Weighted cluster bounds for the spinless t–V model on the square-kagome lattice at n = 1/2

Spinless fermions move on an infinite two-dimensional lattice with sites A, B, C, D, E and F in each cell. Each cell's bonds, with the far end's cell offset in brackets, are of two types:
  α: A–B, A–C, B–D, C–D
  β: A–E, A–F, B–E, C–F, E–C(1,0), E–D(1,0), F–B(0,1), F–D(0,1)
Each site has four bonds.

  H = Σ_bonds [−t T_ij + V q_i q_j],

with T_ij = c†_i c_j + h.c. and q_i = n_i − ½. Here t = 1 and V = 6. There are n = 1/2 fermions per site, or 3 per cell, and e is the ground-state energy per site. How well do clusters of 2 to 14 sites bound e from below?

Bounds are rounded outwards (lower ones down, upper ones up), and a tiny safety margin can shift even round values. Unless stated otherwise, gaps and percentages come from the printed numbers.

Single bonds. First write H as a sum of two-site operators h.
  α, 4 per cell (1 = A, 2 = B): h = −T_12 + 6 q_1 q_2. With N = 0 to 2 fermions the lowest levels are 1.5, −2.5 and 1.5.
  β, 8 per cell (1 = A, 2 = E): the same h as α.
The minima add, so e ≥ [4 × (−2.5) + 8 × (−2.5)]/6 = −5.0000.

Upper bounds come from trial states. Uncorrelated sites, filled at random, have energy 0. A Hartree–Fock state with about equal densities on equivalent sites gives e ≤ −1.5776. Separate strips holding 11/12 of the bonds, in matrix-product states of bond dimension 120, give e ≤ −1.6260. A gap is the distance from a lower bound to −1.6260, relative to the energy 1.6260 gained over the uncorrelated sites.

Anderson's clusters. Averaging a ground state over the lattice's symmetries keeps its energy and gives equivalent terms equal means. The equivalent sites are A ~ B ~ C ~ D and E ~ F. So if a cluster operator h has the same total coefficient, for each type of term, as one cell of H − μ Σ q_i, then 6e = ⟨h⟩, which is at least the lowest level λ of h over all sectors of particle number. Each bound has its own best μ, and a cluster's means refer to a mixture of the lowest states of h with the right density. The table gives the lower bound on e when each total is shared equally, and when the shares are optimized. Sites are named by position, so B10 is site B of cell (1,0).
row | sites | shape | bonds | largest sector | equal weights | optimized | gap | seconds
(a) | A00 B00 E00 | triangle | 1α 2β | 3 | −2.0001 | −2.0001 | 23% | <0.1
(b) | A00 B00 C00 E00 | triangle, one dangling site | 2α 2β | 6 | −2.7543 | −2.0001 | 23% | <0.1
(c) | A00 B00 C00 D00 E00 | triangle, 4-ring | 4α 2β | 10 | −2.6864 | −2.0001 | 23% | <0.1
(d) | A00 B00 C00 E00 F00 | two triangles | 2α 4β | 10 | −1.9741 | −1.9383 | 19% | <0.1
(e) | A00 B00 C00 D00 E00 F00 | two triangles, 4-ring | 4α 4β | 20 | −2.5333 | −1.9383 | 19% | <0.1
(f) | E01 F10 A11 B11 C11 D11 E11 | three triangles, 4-ring | 4α 6β | 35 | −2.0577 | −1.8983 | 17% | 0.1
(g) | E01 F10 A11 B11 C11 D11 E11 F11 | four triangles, 4-ring | 4α 8β | 70 | −1.8792 | −1.8792 | 16% | <0.1
(h) | A01 B01 E01 F10 A11 B11 C11 D11 F11 | four triangles, 4-ring | 5α 8β | 126 | −1.9739 | −1.7851 | 9.8% | 0.4
(i) | A01 E01 F10 A11 B11 C11 D11 E11 F11 | four triangles, 4-ring, one dangling site | 4α 9β | 126 | −1.9715 | −1.8356 | 13% | 0.4
(j) | A01 B01 E01 F10 A11 B11 C11 D11 E11 F11 | five triangles, 4-ring | 5α 10β | 252 | −1.8824 | −1.7704 | 8.9% | 0.8
(k) | A01 B01 E01 A10 C10 F10 A11 B11 C11 D11 E11 F11 | six triangles, 4-ring | 6α 12β | 924 | −1.8894 | −1.7507 | 7.7% | 1
(l) | E01 E02 F10 A11 B11 C11 D11 E11 F11 A12 B12 C12 D12 E12 | seven triangles, two 4-rings | 8α 14β | 3432 | −1.9197 | −1.7493 | 7.6% | 5
With equal weights (b), (c), (e), (f), (h), (i), (j), (k) and (l) each lose to some smaller cluster. Optimized, (h) with 9 sites beats every equal-weight row.

Number the sites as listed, from 1. Row (b) has bonds α 12 13, β 14 24. Its optimized weights, at μ = 2, round to
  h = −4 T_12 − 4 T_14 − 4 T_24 + 24 q_1 q_2 + 24 q_1 q_4 + 24 q_2 q_4 − 4 q_1 − 4 q_2 − 4 q_4.
With 0, 1, 2, … fermions the lowest levels are about 24.00, −12.000, −12.000, −12.000, 12.00. The proved minimum gives e ≥ −12.0001/6 ≥ −2.0001.

Row (d) has bonds α 12 13, β 14 15 24 35. Its optimized weights, at μ = 2.01, round to
  h = −4(T_12 + T_13)/2 − 5.09(T_14 + T_15)/2 − 2.91(T_24 + T_35)/2 + 24(q_1 q_2 + q_1 q_3)/2 + 26.45(q_1 q_4 + q_1 q_5)/2 + 21.55(q_2 q_4 + q_3 q_5)/2 − 3.83 q_1 − 4.21(q_2 + q_3)/2 − 4.02(q_4 + q_5)/2.
The levels are about 24.03, −6.40, −11.629, −11.631, −10.87, 11.97. The proved minimum gives e ≥ −11.6306/6 ≥ −1.9385. A separate certificate, not shown, has less rounded coefficients, and its own minimum over all particle numbers gives −1.9383.

Row (h) has bonds α 12 56 57 68 78, β 13 23 37 38 46 48 59 79. In its certificate, at μ = 1.18, h is the sum over rows of the coefficient times the average of the operators.
operators | equal share | mean at equal shares (uncertified) | optimized coefficient, rounded
T_ij on α bonds, total −4:
  T_12 | 1/5 | 0.29 | −0.15
  T_56 | 1/5 | 0.62 | −0.39
  T_57, T_68 | 2/5 | 0.14 | −1.8
  T_78 | 1/5 | 0.46 | −1.66
T_ij on β bonds, total −8:
  T_13, T_23 | 1/4 | 0.49 | −1.87
  T_37, T_38 | 1/4 | 0.32 | −4.52
  T_46, T_59 | 1/4 | 0.55 | −0.38
  T_48, T_79 | 1/4 | 0.61 | −1.23
q_i q_j on α bonds, total 24:
  q_1 q_2 | 1/5 | 0.005 | 3.74
  q_5 q_6 | 1/5 | −0.17 | 0.19
  q_5 q_7, q_6 q_8 | 2/5 | 0.04 | 11.54
  q_7 q_8 | 1/5 | −0.08 | 8.53
q_i q_j on β bonds, total 48:
  q_1 q_3, q_2 q_3 | 1/4 | −0.12 | 12
  q_3 q_7, q_3 q_8 | 1/4 | −0.07 | 16.52
  q_4 q_6, q_5 q_9 | 1/4 | −0.14 | 8.52
  q_4 q_8, q_7 q_9 | 1/4 | −0.15 | 10.96
q_i on A, B, C and D, total −4.72:
  q_1, q_2 | 1/3 | 0.15 | −0.64
  q_5, q_6 | 1/3 | 0.01 | −0.89
  q_7, q_8 | 1/3 | 0.05 | −3.19
q_i on E and F, total −2.36:
  q_3 | 1/3 | −0.18 | −1.15
  q_4, q_9 | 2/3 | −0.12 | −1.21
The levels are about 21.54, 1.77, −4.66, −9.78, −10.715, −10.709, −10.698, −7.67, −1.02, 14.46. The proved minimum gives e ≥ −10.7149/6 ≥ −1.7859. A separate certificate with less rounded coefficients gives −1.7851. Equal weights let ⟨T_56⟩ exceed ⟨T_57⟩ by 0.48, and the optimum brings both to about 0.39.

Reweighting (h) gains 0.1888, or 54% of its gap at equal weights. By the unrounded bounds of separate runs, reweighting only q_i q_j gives 59% of that gain, only T_ij gives 52% and only q_i gives 6%. Reweighting all but q_i q_j gives 55%, all but T_ij gives 62% and all but q_i gives 95%.

The gap 0.1591 of (h) splits among the terms of H by the difference of their uncertified means:
term | coefficient per site | mean in the bound | in the best trial state | part of the gap
T_ij on α bonds | −2/3 | 0.3875 | 0.3655 | 0.015
T_ij on β bonds | −4/3 | 0.4380 | 0.3650 | 0.097
q_i q_j on α bonds | 4 | −0.0747 | −0.0752 | −0.002
q_i q_j on β bonds | 8 | −0.0805 | −0.0744 | 0.049

Result: −1.7493 ≤ e ≤ −1.6260, a gap of 7.6%. The lower bound comes from row (l), by a separate certificate that is not shown. The best mean-field energy found, −1.5776, is too high by 0.0484 to 0.1717.